Freezing one spin at a time: a lower bound for an 11-site piece of the triangular lattice in the Hubbard model

The sites, with one orbital each, lie on a triangular grid:

   1
 2   3   4       5
   6   7   8   9  10
        11

The 17 nearest-neighbour bonds are 1–2–3–4, 6–7–8–9–10, 1–3, 2–6, 3–6, 3–7, 4–7, 4–8, 5–9, 5–10, 7–11 and 8–11. The Hamiltonian is H = −t Σ hᵢⱼ + U Σ nᵢ↑nᵢ↓, where hᵢⱼ = Σσ (c†ᵢσ cⱼσ + h.c.) hops along a bond. Here t = 1 and U = 4, so energies are in units of t.

We bound E₀, the lowest energy of this finite lattice model with 10 electrons, from below using only 11×11 matrices.

Bounds are rounded outwards (lower ones down, upper ones up), unless marked “about”. Gaps and percentages come from the printed numbers.

The one-electron levels are −3.585, −2.302, −1.759, −0.225, −0.200, 0.458, 1, 1.118, 1.532, 1.894 and 2.067, so 10 free electrons close a shell below a gap of 0.658. Minimizing the one-body part and the interaction separately gives about −16.14. From above, the best determinant found, with Sᶻ = 1, gives −8.089 and a Lanczos vector of spin 0 over 213,444 determinants gives E₀ ≤ −9.322, a correlation energy of 1.233.

Every multiplet has a state with five electrons of each spin. Write H = H↑ + H↓, where H↑ has the up spins' one-body terms and half of the interaction. The down electrons don't move in H↑ (a Falicov–Kimball model), so its minimum is found by freezing them on five sites, raising those by 2, and filling the lowest five levels. H↓ has the same minimum. There are 462 patterns, in 336 symmetry classes, and all were bounded in interval arithmetic in 0.01 s. These are the lowest eight and the highest two. A bond is cut if just one of its ends holds a frozen electron.

frozen on | equivalent patterns | bonds cut | moving electrons there | energy ≥
{2, 3, 5, 8, 10} | 1 | 12 | 0.89 | −5.4398
{2, 5, 7, 8, 10} | 1 | 12 | 0.89 | −5.4378
{2, 3, 5, 7, 10} | 1 | 11 | 0.91 | −5.4282
{3, 5, 7, 8, 10} | 1 | 12 | 0.93 | −5.3929
{2, 5, 7, 8, 9} | 2 | 11 | 0.93 | −5.3551
{2, 3, 5, 7, 9} | 2 | 12 | 0.95 | −5.3541
{2, 3, 5, 8, 9} | 2 | 11 | 0.93 | −5.3497
{2, 3, 5, 7, 8} | 2 | 13 | 0.96 | −5.3467
{1, 6, 7, 8, 11} | 1 | 8 | 0.91 | −4.2326
{1, 2, 3, 4, 8} | 1 | 7 | 1.29 | −4.1644

With {2, 3, 5, 8, 10} frozen, the filled levels are −2.952, −1.373, −0.935, −0.124 and −0.056, and the next is 1.590. Before rounding, the filled levels add up to the table's first energy, so E₀ ≥ 2×(−5.4398) = −10.8796. That closes 77% of the distance from −16.14 to the upper bound and leaves 126% of the correlation energy.

Nothing yet makes the frozen and the moving electrons share one density, as the two spins do at Sᶻ = 0 in any multiplet. Adding Σ wᵢ(nᵢ↑ − nᵢ↓) to H↑ and subtracting it from H↓ leaves H unchanged, and keeps the halves mirror images. A moving electron now pays wᵢ and a frozen one −wᵢ. The table gives mean densities per spin and site for the pattern above, each rounded on its own, and tuned values of w, with w₁ = 0.

equivalent sites | frozen | moving | trial state | w
1 | 0 | 0.80 | 0.47 | 0
2 | 1 | 0.19 | 0.46 | −0.11
3 | 1 | 0.21 | 0.44 | −0.08
4 | 0 | 0.74 | 0.49 | 0.04
5, 10 | 1 | 0.15 | 0.42 | −0.13
6 | 0 | 0.73 | 0.47 | 0.02
7 | 0 | 0.42 | 0.43 | −0.06
8 | 1 | 0.19 | 0.47 | 0.01
9 | 0 | 0.67 | 0.43 | −0.07
11 | 0 | 0.76 | 0.49 | 0.06

lowest patterns now | bonds cut | filled levels' sum ≥ | Σw over the pattern | energy ≥
{1, 4, 6, 9, 11} | 13 | −5.0389 | 0.05 | −5.0889
{1, 4, 5, 9, 11} | 10 | −5.1867 | −0.1 | −5.0867
{2, 5, 7, 8, 9} | 11 | −5.4464 | −0.36 | −5.0864
{2, 3, 4, 5, 11} | 11 | −5.3021 | −0.22 | −5.0821
{1, 3, 5, 6, 11} | 10 | −5.2093 | −0.13 | −5.0793
{3, 5, 7, 8, 9} | 11 | −5.4089 | −0.33 | −5.0789

So E₀ ≥ 2×(−5.0889) = −10.1778, and the gap shrinks by 45%, to 69% of the correlation energy. For other U and electron numbers N the same steps give:

U | N | a lowest pattern at w = 0 | bonds cut | E₀ ≥ | with tuned w | E₀ ≤ (determinant)
−4 | 10 | {1, 4, 6, 9, 11} | 13 | −29.640 | −28.842 | −27.133
0.5 | 10 | {2, 3, 5, 7, 10} | 11 | −15.260 | −15.018 | −14.947
2 | 10 | {2, 3, 5, 7, 10} | 11 | −13.038 | −12.370 | −11.431
8 | 10 | {2, 5, 7, 8, 10} | 12 | −8.338 | −7.897 | −5.316
16 | 10 | {2, 5, 7, 8, 10} | 12 | −6.226 | −5.996 | −3.508
4 | 4 | {5, 10} | 2 | −11.401 | −10.924 | −10.301
4 | 6 | {4, 6, 11} | 8 | −13.739 | −13.005 | −11.872
4 | 8 | {2, 4, 5, 11} | 10 | −12.830 | −12.594 | −10.933
4 | 12 | {2, 3, 5, 6, 7, 8} | 10 | −6.450 | −5.654 | −3.095
4 | 14 | {1, 2, 3, 4, 7, 8, 9} | 7 | 0.471 | 1.473 | 3.331
4 | 16 | {1, 3, 4, 6, 7, 8, 9, 11} | 5 | 9.453 | 10.556 | 11.633